Barta's bound for the Heisenberg model on a trivalent cage of 6 quadrilaterals and 4 hexagons

For 16 spins 1/2, H = Σ Sᵢ·Sⱼ over 24 bonds: the path 1–2–…–16, 1–4, 1–10, 2–11, 3–14, 5–8, 6–15, 7–16, 9–12, 13–16. Bound the lowest energy E with total Sᶻ = 0, and the step from E to the lowest energy with Sᶻ = 1.

Bounds are rounded outwards (lower ones down, upper ones up) unless marked “about”. Errors and the step's range come from the printed bounds.

Rotating the sublattice {1,3,5,7,9,11,13,15} by π about z (Marshall) makes every exchange element −1/2, so E ≥ min Hψ/ψ for any ψ > 0 on the 12,870 configurations with 8 spins down. By Lieb–Mattis the ground state has spin (8 − 8)/2 = 0, so E is its energy. If a counts antiparallel bonds, ψ = 1 has Hψ/ψ = 6 − a. As a is at most 24 and averages 24×2×8×8/(16×15) = 64/5, −18 ≤ E ≤ −6.800.

Take ψ = tᵃ with t = 1.32. Exchanging an antiparallel bond's spins adds −½t^(the change in a) to the diagonal energy. The worst configuration at each a:
a | configurations | down spins of the worst | Hψ/ψ
24 | 2 | {1,3,5,7,9,11,13,15} | −6 − ½(24t⁻⁴) ≥ −9.953
20 | 70 | {1,3,5,7,9,10,13,15} | −4 − ½(t⁴ + 2 + 4t⁻² + 13t⁻⁴) ≥ −9.807
18 | 384 | {2,4,6,7,9,10,13,14} | −3 − ½(10 + 4t⁻² + 4t⁻⁴) ≥ −9.807
16 | 1646 | {1,4,7,8,11,12,14,15} | −2 − ½(16) ≥ −10.000
14 | 3760 | {1,4,6,7,9,10,13,14} | −1 − ½(2t⁴ + 12) ≥ −10.036
12 | 4320 | {2,3,5,6,7,11,12,13} | −½(4t⁴ + 8) ≥ −10.072
10 | 2096 | {2,3,5,6,7,8,11,12} | 1 − ½(4t⁴ + 4t² + 2) ≥ −9.557
8 | 526 | {3,4,5,8,9,12,13,14} | 2 − ½(8t⁴) ≥ −10.144
6 | 64 | {1…8} | 3 − ½(6t⁴) ≥ −6.108
4 | 2 | {1,2,3,4,9,10,11,12} | 4 − ½(4t⁴) ≥ −2.072
So E ≥ −10.144. Raising t worsens the row a = 8, and lowering it a = 24. Numerically, those values of a hold 0.0043% and 12% of the true state's weight.

For comparison, H is the sum of the stars of 3 bonds around {1,3,5,7,9,11,13,15}, with the minima −(3 + 2)/4, so E ≥ −8×1.25 = −10.

The eigenvector certifies −9.19084 ≤ E ≤ −9.19083. Barta's and Rayleigh's bounds, each optimized, with parameters counted after symmetry and errors relative to that upper end:
  tᵃ (1 parameter): −10.001 (8.8%) and −8.912 (3.0%)
  a factor per bond (5 parameters): −10.001 (8.8%) and −8.912 (3.0%)
  + pairs at distance 2 (10 parameters): −9.898 (7.7%) and −9.030 (1.7%)
  + all pairs (18 parameters, 0.2 s): −9.641 (4.9%) and −9.098 (1.0%)
Rayleigh's best t is about 1.435, and at its unrounded value Barta's bound is about −15.0.

With 7 spins down, such functions give [−9.151, −8.657]. So by them alone the singlet–triplet gap lies between −9.151 + 9.098 = −0.053 and −8.657 + 9.641 = 0.984, which doesn't even show its sign. That sector's eigenvector certifies [−8.69527, −8.69526], and the two eigenvectors narrow the difference to [0.49556, 0.49558].